Free energy of an eight-vertex model on the square lattice

Each edge of the infinite square lattice is empty (0) or carries a bond (1). A vertex has Boltzmann weight 1 with no bond or four bonds; 3 with two bonds in line; 2 with two bonds at a right angle; and is otherwise forbidden. Bound κ = lim Z^(1/N), where Z sums these weights on a rectangle of N vertices, with the outgoing edges free. The free energy per vertex is −kT ln κ.

Bounds are rounded outwards (lower ones down, upper ones up). Gaps and percentages come from the printed numbers.

Let λₙ and μₙ be the growth factors of Z per row on an open strip and on a cylinder, with rows of n vertices. Building Z column by column instead uses a matrix S that is symmetric, because the weights are mirror symmetric. Rayleigh's principle for S, with half of a strip as trial vector, gives κ^(n−m) ≥ λₙ/λₘ for even m < n, and tr Sⁿ gives κⁿ ≤ μₙ for even n (Calkin–Wilf).

Each growth factor is the top eigenvalue of a transfer matrix T, in which a row stands for the n edges that lead to the next. Rows equivalent under spatial symmetry or exchanging 0 with 1 form one class. Entry (i, j) sums the weights of all rows of class j that can follow one of class i. Rows that are forbidden, or that nothing can follow, are left out.

With no vertices a row is one free edge, so λ₀ = 2.
Strip of 1, on 0 alone: λ₁ = 8.
Strip of 2, on 00, 01: T = [18 16; 16 14], so λ₂ = 16 + 2√65 ≈ 32.125.
Cylinder of 2, joined both ways round, on 00, 01: T = [18 0; 0 14], so μ₂ = 18.
Strip of 3, on 000, 001, 010: T = [44 72 28; 36 64 28; 28 56 28] has the characteristic factor x² − 136x + 896, so λ₃ = 68 + 4√233 ≈ 129.06.
Cylinder of 3, on 000, 001: T = [28 48; 16 44], so μ₃ = 36 + 8√13 ≈ 64.844.
Strip of 4, on 0000, 0001, 0010, 0011, 0101, 0110: T = [114 176 112 80 48 80; 88 126 128 88 56 56; 56 128 126 56 56 56; 80 176 112 50 48 80; 48 112 112 48 50 48; 80 112 112 80 48 50] maps (9, 8, 7, 8, 6, 7) to (4706, 4128, 3586, 4160, 3132, 3678), so 3586/7 ≤ λ₄ ≤ 3678/7. Numerically, λ₄ ≈ 518.51.
Cylinder of 4, on 0000, 0001, 0011, 0101: T = [114 0 160 48; 0 254 0 0; 80 0 130 48; 48 0 96 50] has the characteristic factor x² − 292x + 6724, so μ₄ = 146 + 16√57 ≈ 266.80.
Strip of 5, on 00000, 00001, 00010, 00011, 00100, 00101, 00110, 01001, 01010, 01110: T = [308 456 248 384 100 192 384 256 96 160; 228 340 256 356 128 220 320 228 96 124; 124 256 276 284 160 256 220 220 100 128; 192 356 284 328 128 220 292 256 96 160; 100 256 320 256 148 248 200 256 96 160; 96 220 256 220 124 228 192 220 100 128; 192 320 220 292 100 192 292 228 96 124; 128 228 220 256 128 220 228 200 96 96; 96 192 200 192 96 200 192 192 100 100; 160 248 256 320 160 256 248 192 100 100] maps (10, 9, 8, 9, 8, 7, 8, 7, 6, 8) to (21488, 18880, 16304, 18896, 16336, 14256, 16832, 14528, 12464, 16560), so 14256/7 ≤ λ₅ ≤ 21488/10. Numerically, λ₅ ≈ 2083.3.
Cylinder of 6, on 000000, 000001, 000011, 000101, 000111, 001001, 001011, 010101: T = [858 0 2928 1296 0 696 0 0; 0 1950 0 0 984 0 1456 168; 488 0 2146 1296 0 696 0 0; 216 0 1296 1378 0 648 0 0; 0 1968 0 0 1030 0 1456 168; 232 0 1392 1296 0 682 0 0; 0 1456 0 0 728 0 1246 168; 0 1008 0 0 504 0 1008 182] has the characteristic factor x³ − 4982x² + 3202252x − 86309832, so μ₆ ≈ 4229.7.

Each eigenvalue lies between a Rayleigh quotient and the largest ratio (Tv)ᵢ/vᵢ of a positive vector (Collatz–Wielandt), and what follows uses those enclosures unrounded, or the exact values. The table skips some odd n, takes the best m, and gives the least gap so far in ln κ over the estimated entropy, Δ ≈ 0.615 per vertex.
n | m | κ ≥ | κ ≤ | gap/Δ | time
1 | 0 | 4.0000 | – | – | <0.01 s
2 | 0 | 4.0077 | 4.2427 | 9.3% | <0.01 s
3 | 2 | 4.0174 | – | 8.9% | <0.01 s
4 | 2 | 4.0175 | 4.0416 | 0.97% | <0.01 s
5 | 4 | 4.0177 | – | 0.96% | <0.01 s
6 | 4 | 4.0177 | 4.0215 | 0.15% | <0.01 s
8 | 6 | 4.01776 | 4.01845 | 0.028% | <0.01 s
10 | 8 | 4.01776 | 4.01791 | 0.0061% | <0.01 s
12 | 10 | 4.017765 | 4.017795 | 0.0012% | 0.03 s
14 | 12 | 4.0177656 | 4.0177722 | 0.00027% | 0.1 s
16 | 14 | 4.0177656 | 4.0177672 | 6.5×10⁻⁵% | 0.5 s

Parity matters here: μ₃^(1/3) = 4.01752 is below κ. In ln κ, the row n = 4 lies 0.011% of Δ below the best lower bound and 0.96% above the best upper one, whereas the naive λ₄^(1/4) = 4.772 lies 28% above the upper.

Altogether 1.39072592 ≤ ln κ ≤ 1.39072633. Averaging each vertex weight independently, like Pauling, gives κ ≈ 4 × 16/16 = 4.0000, whose logarithm lies 0.72% of Δ below the lower bound.